Vibrational levels v = 0 to 7 of ⁹Be¹⁹⁷Au

The ²Σ⁺ state of ⁹Be¹⁹⁷Au, not rotating and with electron spin ignored, is modelled in cm⁻¹ on the whole line by

H = −3.834 d²/dx² + V, V = 21920y² + 400y³ − 1000y⁴ − 1400y⁵ + 2600y⁶, y = 1 − e⁻ˣ < 1.

Here x = 1.4(r − 2.082) for a bond length r in Å, and the reduced mass 8.6179 u gives the kinetic coefficient K = 3.834. V was fitted to CCSD(T)/def2-TZVPP energies from 1.80 to 2.57 Å (rms error 2 cm⁻¹ about its unrounded minimum) and made to keep a single well outside that range; the rounded numbers define H.

Enclose the eigenvalues E₀ < … < E₇. Could a single Morse curve have these 8 levels? All claims are about this model, not about experiment.

Bounds, including derived ones and any figure marked "at least", are rounded outwards (lower ones down, upper ones up). Unless stated otherwise, widths and differences come from the printed numbers.

A lower bound on E₇ from a trial function needs one on E₈ first. The Morse curve M = 21800(y + 0.0005)² − 1 lies under V, since V − M ≈ 0.9946 − 21.8y + 120y² + 400y³ − 1000y⁴ − 1400y⁵ + 2600y⁶ is never negative for y ≤ 1 (Sturm's theorem). Its levels, 578.4974(v + ½) − 3.834(v + ½)² − 1, are lower bounds by the min–max principle: E₀ ≥ 287.2, E₁ ≥ 858.1, E₂ ≥ 1421.2, E₃ ≥ 1976.7, E₄ ≥ 2524.5, E₅ ≥ 3064.7, E₆ ≥ 3597.2, E₇ ≥ 4122.0 and E₈ ≥ 4639.2.

As trial functions take φ_v = exp(−(75 − v)x − 75.46e⁻ˣ) L_v^(150 − 2v)(150.92e⁻ˣ), with L a Laguerre polynomial. They are the eigenfunctions of a Morse curve close to 21832(y + 0.00053)², and their mean energies ε and variances σ² are rational. Kato's inequalities, ε − σ²/(β − ε) ≤ E_v ≤ ε + σ²/(ε − α) for E_(v−1) ≤ α < ε < β ≤ E_(v+1), pass each level's best bound so far to its neighbour. Going down, the first step is 4127.05263 − 4.547/(4639.2 − 4127.05263) for E₇. Going up from E₀ ≤ 288.8428, the first step is 860.70047 + 3.594/571.85767 for E₁.

v | ε | σ² | lower | upper
0 | 288.84278 | 2.095 | 288.8391 | 288.8428
1 | 860.70047 | 3.594 | 860.6941 | 860.7068
2 | 1424.64249 | 3.151 | 1424.6368 | 1424.6481
3 | 1980.71143 | 2.549 | 1980.7067 | 1980.7161
4 | 2528.94827 | 2.358 | 2528.9439 | 2528.9526
5 | 3069.39244 | 2.584 | 3069.3875 | 3069.3973
6 | 3602.08179 | 3.197 | 3602.0757 | 3602.0878
7 | 4127.05263 | 4.547 | 4127.0437 | 4127.0613

Lehmann's method uses all functions at once: if (H − λ)(H − 4639.2) is negative on a j-dimensional space, at least j levels lie between λ and 4639.2, and as at most 8 lie below that, E_(8−j) > λ. Take exp(−(68 + k)x − 75.46e⁻ˣ) for k = 0, …, N − 1, which span φ₀ to φ₇ at N = 8. With Ritz values from above, the widths for some of the levels, in parts per million of the fundamental (571.9 cm⁻¹), are as follows. The first row is the table above, and the others are taken before rounding. Only the first row's time includes optimizing the exponents.

functions | E₀ | E₁ | E₃ | E₅ | E₆ | E₇ | time
one each | 6.5 | 22 | 16 | 17 | 21 | 31 | 900 ms
N = 8 | <0.001 | 0.0029 | 0.21 | 1.9 | 3.8 | 12 | 10 ms
N = 12 | <0.001 | <0.001 | <0.001 | 0.026 | 0.63 | 9.9 | 10 ms
N = 16 | <0.001 | <0.001 | <0.001 | <0.001 | <0.001 | <0.001 | 20 ms

For v = 1, 2 and 3, ε is provably below E_v (by up to 0.00071), so the mean alone would have been a false upper bound. The best of these enclosures for ⁹Be¹⁹⁷Au, rounded outwards, are:

v | E_v | E_v − 2E_(v−1) + E_(v−2)
0 | [288.83968, 288.83969] | –
1 | [860.70052, 860.70053] | –
2 | [1424.64320, 1424.64321] | [−7.91818, −7.91814]
3 | [1980.71179, 1980.71180] | [−7.87411, −7.87407]
4 | [2528.94816, 2528.94817] | [−7.83224, −7.83220]
5 | [3069.39212, 3069.39213] | [−7.79243, −7.79239]
6 | [3602.08145, 3602.08146] | [−7.75465, −7.75461]
7 | [4127.05202, 4127.05203] | [−7.71878, −7.71874]

A Morse spectrum has equal second differences, so these levels are not one. Extrapolating it from the lowest three gives 21E₂ − 35E₁ + 15E₀ for v = 7. That lies in [4125.58385, 4125.58456], and is too low by at least 1.4 cm⁻¹.

Gaps and ratios use the printed bounds unless stated. Intermediate decimals and uncertified values are each rounded from full precision.